Sharing out the kinetic energy in Li₂He₂H₄¹³⁺ as a piece of the triangular lattice

Nuclei 1–8, of charges 1, 3, 3, 1, 2, 2, 1, 1, are fixed in the xy plane at (0,1), (1,0), (1,2), (2,1), (3,0), (3,2), (5,0) and (5,2), with x in units of 0.25 and y in units of 0.25√3. An electron in ℝ³, at distances r₁, …, r₈ from them, has H = −½Δ − 1/r₁ − 3/r₂ − 3/r₃ − 1/r₄ − 2/r₅ − 2/r₆ − 1/r₇ − 1/r₈ in atomic units. How well do fragments of fewer than 8 nuclei bound its ground energy E from below?

Bounds are rounded outwards (lower ones down, upper ones up). Gaps, and the percentages of them closed, come from the printed bounds.

The point group C₂v makes the sites within {2,3}, {5,6} and {7,8} equivalent. The distances are
site | to 1 | to 2 | to 3 | to 4 | to 5 | to 6 | to 7 | to 8
1 | 0 | 0.5 | 0.5 | 0.5 | 0.866 | 0.866 | 1.32 | 1.32
2 | 0.5 | 0 | 0.866 | 0.5 | 0.5 | 1 | 1 | 1.32
4 | 0.5 | 0.5 | 0.5 | 0 | 0.5 | 0.5 | 0.866 | 0.866
5 | 0.866 | 0.5 | 1 | 0.5 | 0 | 0.866 | 0.5 | 1
7 | 1.32 | 1 | 1.32 | 0.866 | 0.5 | 1 | 0 | 0.866

If H is an average of Hamiltonians with charges on fewer sites, E is at least the average of their ground energies, since H's ground state is a trial state for each of these fragments. If each fragment's weight is shared among its images under C₂v, it's enough to match the total charges 1 on {1}, 6 on {2,3}, 1 on {4}, 4 on {5,6} and 2 on {7,8}. Single atoms do best with charge 14 each and the weights 1/14, 3/7, 1/14, 2/7 and 1/7, which gives E ≥ −98. For more sites, a search with linear programs picks weights, and charges in steps of 1. Beyond pairs it skips some sets of sites, favouring the most spread out. Pairs are certified in spheroidal coordinates, larger fragments by Birman–Schwinger.

With nearest-neighbour pairs:
−½Δ − 6/r₁ − 8/r₂ (sites 0.5 apart) ≥ −44.64, weight 1/6
−½Δ − 8/r₂ − 6/r₄ (sites 0.5 apart) ≥ −44.64, weight 1/6
−½Δ − 8/r₂ − 6/r₅ (sites 0.5 apart) ≥ −44.64, weight 5/12
−½Δ − 6/r₅ − 8/r₇ (sites 0.5 apart) ≥ −44.64, weight 1/4
The charges add up: (1/6)(6) = 1 on {1}; (1/6)(8) + (1/6)(8) + (5/12)(8) = 6 on {2,3}; (1/6)(6) = 1 on {4}; (5/12)(6) + (1/4)(6) = 4 on {5,6}; (1/4)(8) = 2 on {7,8}. So E ≥ −(1/6)(44.64) − (1/6)(44.64) − (5/12)(44.64) − (1/4)(44.64) ≥ −44.64.

With all pairs:
−½Δ − 7/r₁ − 7/r₇ (sites 1.32 apart) ≥ −29.84, weight 1/7
−½Δ − 7/r₂ − 7/r₃ (sites 0.866 apart) ≥ −33.15, weight 1/7
−½Δ − 7/r₂ − 7/r₆ (sites 1 apart) ≥ −31.78, weight 4/7
−½Δ − 7/r₄ − 7/r₇ (sites 0.866 apart) ≥ −33.15, weight 1/7
The charges add up: (1/7)(7) = 1 on {1}; (1/7)(14) + (4/7)(7) = 6 on {2,3}; (1/7)(7) = 1 on {4}; (4/7)(7) = 4 on {5,6}; (1/7)(7) + (1/7)(7) = 2 on {7,8}. So E ≥ −(1/7)(29.84) − (1/7)(33.15) − (4/7)(31.78) − (1/7)(33.15) ≥ −31.90.

With triples:
−½Δ − 5/r₁ − 5/r₅ − 5/r₆ (sites 0.866, 0.866, 0.866 apart) ≥ −26.10, weight 1/5
−½Δ − 4/r₂ − 5/r₃ − 4/r₅ (sites 0.866, 0.5, 1 apart) ≥ −23.56, weight 1/4
−½Δ − 4/r₂ − 6/r₃ − 5/r₅ ≥ −28.67, weight 3/20
−½Δ − 5/r₂ − 5/r₃ − 5/r₇ (sites 0.866, 1, 1.32 apart) ≥ −24.06, weight 1/10
−½Δ − 4/r₂ − 4/r₄ − 5/r₈ (sites 0.5, 1.32, 0.866 apart) ≥ −22.67, weight 1/4
−½Δ − 5/r₂ − 5/r₆ − 5/r₇ (sites 1, 1, 1 apart) ≥ −23.90, weight 1/20
The charges add up: (1/5)(5) = 1 on {1}; (1/4)(9) + (3/20)(10) + (1/10)(10) + (1/4)(4) + (1/20)(5) = 6 on {2,3}; (1/4)(4) = 1 on {4}; (1/5)(10) + (1/4)(4) + (3/20)(5) + (1/20)(5) = 4 on {5,6}; (1/10)(5) + (1/4)(5) + (1/20)(5) = 2 on {7,8}. So E ≥ −(1/5)(26.10) − (1/4)(23.56) − (3/20)(28.67) − (1/10)(24.06) − (1/4)(22.67) − (1/20)(23.90) ≥ −24.68.

With quadruples:
−½Δ − 2/r₁ − 4/r₄ − 3/r₅ − 1/r₈ (sites 0.5, 0.866, 1.32, 0.5, 0.866, 1 apart) ≥ −19.33, weight 1/21
−½Δ − 3/r₁ − 4/r₄ − 3/r₅ − 1/r₈ ≥ −21.37, weight 17/84
−½Δ − 5/r₁ − 5/r₅ − 5/r₆ (sites 0.866, 0.866, 0.866 apart) ≥ −26.10, weight 5/84
−½Δ − 3/r₂ − 4/r₃ − 3/r₅ − 2/r₈ (sites 0.866, 0.5, 1.32, 1, 1, 1 apart) ≥ −18.16, weight 3/28
−½Δ − 4/r₂ − 5/r₃ − 4/r₅ − 2/r₈ ≥ −25.41, weight 3/14
−½Δ − 4/r₂ − 5/r₃ − 4/r₅ − 3/r₈ ≥ −26.35, weight 31/84
The charges add up: (1/21)(2) + (17/84)(3) + (5/84)(5) = 1 on {1}; (3/28)(7) + (3/14)(9) + (31/84)(9) = 6 on {2,3}; (1/21)(4) + (17/84)(4) = 1 on {4}; (1/21)(3) + (17/84)(3) + (5/84)(10) + (3/28)(3) + (3/14)(4) + (31/84)(4) = 4 on {5,6}; (1/21)(1) + (17/84)(1) + (3/28)(2) + (3/14)(2) + (31/84)(3) = 2 on {7,8}. So E ≥ −(1/21)(19.33) − (17/84)(21.37) − (5/84)(26.10) − (3/28)(18.16) − (3/14)(25.41) − (31/84)(26.35) ≥ −23.92.

All 8 nuclei together, with 11 Sturmian shells each, give −21.839 ≤ E ≤ −21.801 in 1.7 s. Gaps are measured from −21.801.
fragments | site sets tried | lower | gap/(−E) | previous gap closed | added time
atoms | 5 | −98 | 350% | – | –
nearest-neighbour pairs | 6 | −44.64 | 105% | 70% | 0.2 s
all pairs | 16 | −31.90 | 46% | 56% | 0.2 s
triples | 13 | −24.68 | 13% | 71% | 11 s
quadruples | 12 | −23.92 | 9.7% | 26% | 24 s

By weight, the chosen pairs are 1.01 apart, against 0.816 over all 28 pairs. Searching again without one pair and its equivalents takes −31.90 to −32.68 for {2,6}, −32.62 for {2,3}, −32.62 for {4,7} and −32.09 for {1,7}. The pair bound lets each fragment choose its own state, with these uncertified moments:
state | ⟨−½Δ⟩ | ⟨1/r⟩ at 1 | ⟨1/r⟩ at 2,3 | ⟨1/r⟩ at 4 | ⟨1/r⟩ at 5,6 | ⟨1/r⟩ at 7,8
{1,7}, charges 7, 7 | 24.2 | 3.86 | – | – | – | 3.86
{2,3}, charges 7, 7 | 22.5 | – | 3.98 | – | – | –
{2,6}, charges 7, 7 | 23.3 | – | 3.93 | – | 3.93 | –
{4,7}, charges 7, 7 | 22.5 | – | – | 3.98 | – | 3.98
all 8 | 5.7 | 2.02 | 2.21 | 2.74 | 1.85 | 1.07
On average they pay 23.2 of kinetic energy for 55.1 of attraction, where the real state pays 5.7 for 27.5.